Testing a local energy with a kink for a quadratic-plus-sextic potential on the line

(a) A particle on the line has H = −d²/dx² + V with V = 2x⁶ + 9x² (ħ²/2m = 1). E₀ is its lowest energy. It is claimed that ξ = exp(3|x|/2 − 13x²/4 + 5|x|³/6) has Hξ/ξ ≥ C = 25/6 for x ≠ 0, and hence that E₀ ≥ C. Check the argument and its conclusion.
(b) As in (a), with V = 4x⁶ + 9x², ξ = exp(3|x|/2 − 10x²/3 + |x|³) and C = 53/12.
(c) As in (a), with V = 9x⁶ + 9x², ξ = exp(3|x|/2 − 27x²/8 + 5|x|³/6) and C = 22/5.

Bounds are rounded outwards (lower ones down, upper ones up). Gaps and percentages come from the rounded numbers as printed.

(a) The ground state has no node, so work among even states. By symmetry all formulas are written for x > 0.

With W = −ξ′/ξ = −5x²/2 + 13x/2 − 3/2 and U = V + W′ − W²,
  W′ = 13/2 − 5x and W² = 25x⁴/4 − 65x³/2 + 199x²/4 − 39x/2 + 9/4
  U = 2x⁶ − 25x⁴/4 + 65x³/2 − 163x²/4 + 29x/2 + 17/4
  U − 25/6 = x(x − 3/4)²[(x − 2)²(2x + 3) + 8x² + 9x/8 + 29/2] + (79/128)(x − 26/79)² + 125/7584 ≥ 0
so the premise is right. But W jumps from 3/2 to −3/2 at the origin, which adds −3δ(x) to U. The argument proves only H + 3δ(x) ≥ 25/6.

The state ψ = e^(−ax²/2) has ⟨xⁿ⁺²⟩/⟨xⁿ⟩ = (n + 1)/(2a), and kinetic energy a/2. So ⟨H⟩ = a/2 + 15/(4a³) + 9/(2a), which has a minimum near a = 3.32, and a = 3 gives E₀ ≤ 3/2 + 5/36 + 3/2 = 113/36 < 3.139. That is less than C, so the conclusion is false.

A valid lower bound. For real W(x), integrating ‖ψ′ + Wψ‖² by parts gives H = A†A + U, with A = d/dx + W and U = V + W′ − W² (W(0) = 0 leaves no boundary term). As A†A ≥ 0, E₀ ≥ inf U, and a number lies under U if the difference can be written with no negative term. With W = bx³ + ax, U = (2 − b²)x⁶ − 2abx⁴ + (−a² + 3b + 9)x² + a, and inf U is largest near a = 3.07 and b = 0.291. For W = 3x³/10 + 123x/40,
  W′ = 9x²/10 + 123/40 and W² = 9x⁶/100 + 369x⁴/200 + 15129x²/1600
  U = 191x⁶/100 − 369x⁴/200 + 711x²/1600 + 123/40
  U − 4911/1600 = (x² − 1/2)²(191x²/100 + 11/640) + (153/3200)(x² − 1/6)² ≥ 0
so E₀ ≥ 4911/1600 > 3.069.

So 3.069 ≤ E₀ ≤ 3.139, a gap of 2.3% of the zero-point energy. Numerically (uncertified) E₀ ≈ 3.1108. On the same scale the lower bound misses it by 1.3%, and the upper by 0.91%. C ≈ 4.1667 lies above the numerical E₀ by 34% of that scale.

(b) With W = −ξ′/ξ = −3x² + 20x/3 − 3/2 and U = V + W′ − W²,
  W′ = 20/3 − 6x and W² = 9x⁴ − 40x³ + 481x²/9 − 20x + 9/4
  U = 4x⁶ − 9x⁴ + 40x³ − 400x²/9 + 14x + 53/12
  U − 53/12 = 4x⁶ − 9x⁴ + 40x³ − 400x²/9 + 14x = x(x − 2/3)²[(x − 1)²(4x + 34/3) + 2x² + 15x] + (578/27)x(x − 11/17)² ≥ 0
so the premise is right. But W jumps from 3/2 to −3/2 at the origin, which adds −3δ(x) to U. The argument proves only H + 3δ(x) ≥ 53/12.

The state ψ = e^(−ax²/2) has ⟨xⁿ⁺²⟩/⟨xⁿ⟩ = (n + 1)/(2a), and kinetic energy a/2. So ⟨H⟩ = a/2 + 15/(2a³) + 9/(2a), which has a minimum near a = 3.55, and a = 7/2 gives E₀ ≤ 7/4 + 60/343 + 9/7 = 4405/1372 < 3.211. That is less than C, so the conclusion is false.

A valid lower bound. With W = bx³ + ax, U = (4 − b²)x⁶ − 2abx⁴ + (−a² + 3b + 9)x² + a, and inf U is largest near a = 3.14 and b = 0.528. For W = 3x³/5 + 47x/15,
  W′ = 9x²/5 + 47/15 and W² = 9x⁶/25 + 94x⁴/25 + 2209x²/225
  U = 91x⁶/25 − 94x⁴/25 + 221x²/225 + 47/15
  U − 47/15 = 91x⁶/25 − 94x⁴/25 + 221x²/225 = (91/25)x²(x² − 47/91)² + 46x²/4095 ≥ 0
so E₀ ≥ 47/15 > 3.133.

So 3.133 ≤ E₀ ≤ 3.211, a gap of 2.4% of the zero-point energy. Numerically (uncertified) E₀ ≈ 3.1940. On the same scale the lower bound misses it by 1.9%, and the upper by 0.53%. C ≈ 4.4167 lies above the numerical E₀ by 38% of that scale.

(c) With W = −ξ′/ξ = −5x²/2 + 27x/4 − 3/2 and U = V + W′ − W²,
  W′ = 27/4 − 5x and W² = 25x⁴/4 − 135x³/4 + 849x²/16 − 81x/4 + 9/4
  U = 9x⁶ − 25x⁴/4 + 135x³/4 − 705x²/16 + 61x/4 + 9/2
  U − 22/5 = (x − 2/3)²(9x⁴ + 12x³ + 1701x²/320 + 2799x/80 + 9/40) + 139x⁴/320 + 31x³/60 ≥ 0
so the premise is right. But W jumps from 3/2 to −3/2 at the origin, which adds −3δ(x) to U. The argument proves only H + 3δ(x) ≥ 22/5.

The state ψ = e^(−ax²/2) has ⟨xⁿ⁺²⟩/⟨xⁿ⟩ = (n + 1)/(2a), and kinetic energy a/2. So ⟨H⟩ = a/2 + 135/(8a³) + 9/(2a), which has a minimum near a = 3.94, and a = 4 gives E₀ ≤ 2 + 135/512 + 9/8 = 1735/512 < 3.389. That is less than C, so the conclusion is false.

A valid lower bound. With W = bx³ + ax, U = (9 − b²)x⁶ − 2abx⁴ + (−a² + 3b + 9)x² + a, and inf U is largest near a = 3.27 and b = 1.00. For W = x³ + 13x/4,
  W′ = 3x² + 13/4 and W² = x⁶ + 13x⁴/2 + 169x²/16
  U = 8x⁶ − 13x⁴/2 + 23x²/16 + 13/4
  U − 13/4 = 8x⁶ − 13x⁴/2 + 23x²/16 = 8x²(x² − 13/32)² + 15x²/128 ≥ 0
so E₀ ≥ 13/4 = 3.25.

So 3.250 ≤ E₀ ≤ 3.389, a gap of 4.1% of the zero-point energy. Numerically (uncertified) E₀ ≈ 3.3524. On the same scale the lower bound misses it by 3.1%, and the upper by 1.1%. C = 4.4 lies above the numerical E₀ by 31% of that scale.